The spin of six strongly repelling electrons on a seven-site cluster with 12 bonds

The seven sites have one orbital each, and the 12 bonds are 1–2–…–7, 1–6, 1–7, 2–4, 2–6, 2–7 and 4–6. The Hamiltonian is H = −t Σ hᵢⱼ + U Σ nᵢ↑nᵢ↓, where hᵢⱼ = Σσ (c†ᵢσ cⱼσ + h.c.) hops along a bond. Here t = 1, so energies are in units of t.

This finite Hubbard model holds six electrons, and E(S) is its lowest energy with total spin S. Which spin does the ground state have at large U, and from which U on can that be proved?

Each U that suffices for the proof is rounded up, as are bounds marked ≤. Ratios come from the printed numbers.

The one-electron levels are −3.73494, −1.23838, −0.61803, 1, 1.26726, 1.61803 and 1.70606. The fully polarized state fills the lowest six, for an energy of −1.7061 at any U. There is one hole, and the product of the matrix elements −t is negative around the loop through sites 1, 2 and 6, so Nagaoka's sign condition fails. Let T be the hopping, P project on states with no doubly occupied site, and Q = 1 − P. At U = ∞ only PTP is left.

S | multiplets in P | in Q | lowest of T | lowest of PTP
0 | 35 | 455 | −11.1827 | −2.9286
1 | 63 | 525 | −9.5647 | −2.8035
2 | 35 | 105 | −7.0590 | −2.6229
3 | 7 | 0 | −1.7061 | −1.7061

The singlet wins at U = ∞, and since that state feels no repulsion, its energy E* ≈ −2.9286 is an upper bound at every U. For another spin, let γ be the height of PTP above E*, and κ the depth of T below E*, so that Q(H − E*)Q ≥ U − κ. With B = QTP, the Schur complement shows that this spin lies above E* once U > κ + ‖B(PTP − E*)⁻¹B†‖, and more crudely once U > κ + ‖B‖²/γ. For S = 1 the crude value is about 6.6361 + 21.90/0.1251. Keeping all of QHQ gives the exact U at which the spin passes E*. Each value is rounded up and verified (0.3 s in all), and covers every larger U. S = 3 has no states in Q, and stays above E*.

S | κ | γ | ‖B‖² | U that suffices: crude | with the resolvent | with all of QHQ
1 | 6.6361 | 0.1251 | 21.90 | 182 | 170 | 162
2 | 4.1304 | 0.3057 | 16.63 | 58.6 | 57.1 | 51.6

So the ground state is a singlet for every U ≥ 162. The crude test asks for 1.12 times that, and the resolvent for 1.05 times. The singlet's own energy is lower at finite U, and an upper bound found at one U holds for all smaller U. Using it in place of E* extends the proof a step at a time.

from U | E(0) ≤ | first other spin to reach it | proved down to U
162 | −3.0794 | 1 | 74.7
74.7 | −3.2538 | 1 | 45.7
45.7 | −3.4561 | 1 | 31.3
31.3 | −3.6912 | 1 | 22.7
22.7 | −3.9667 | 1 | 16.9
16.9 | −4.2990 | 1 | 12.8
12.8 | −4.6961 | 1 | 9.62
9.62 | −5.2012 | 1 | 7.08

Together these prove S = 0 for all U ≥ 7.08, where we stop. Uncertified values of E(S) − E*, for the spins that depend on U, are:

U | S = 0 | S = 1 | S = 2
5 | −3.780 | −2.909 | −1.953
10 | −2.198 | −1.707 | −1.079
20 | −1.170 | −0.870 | −0.450
50 | −0.483 | −0.287 | −0.010
100 | −0.244 | −0.080 | 0.146
200 | −0.122 | 0.025 | 0.226
500 | −0.049 | 0.085 | 0.274

Other electron numbers N < 7 go the same way.

N | E* | other S | κ | γ | ‖B‖² | U with the resolvent | with all of QHQ
2 | −6.0194 (S = 0) | 1 | −1.0461 | 1.0461 | 0.00 | 0 | 0
3 | −6.3728 (S = 1/2) | 3/2 | −0.7815 | 0.7815 | 0.00 | 0 | 0
4 | −6.2288 (S = 1) | 0 | 3.7178 | 0.0945 | 23.10 | 193 | 186
4 | the same | 2 | −1.6375 | 1.6375 | 0.00 | 0 | 0
5 | −5.0937 (S = 1/2) | 3/2 | 3.2326 | 0.4598 | 17.48 | 37.1 | 30.6
5 | the same | 5/2 | −1.7696 | 1.7696 | 0.00 | 0 | 0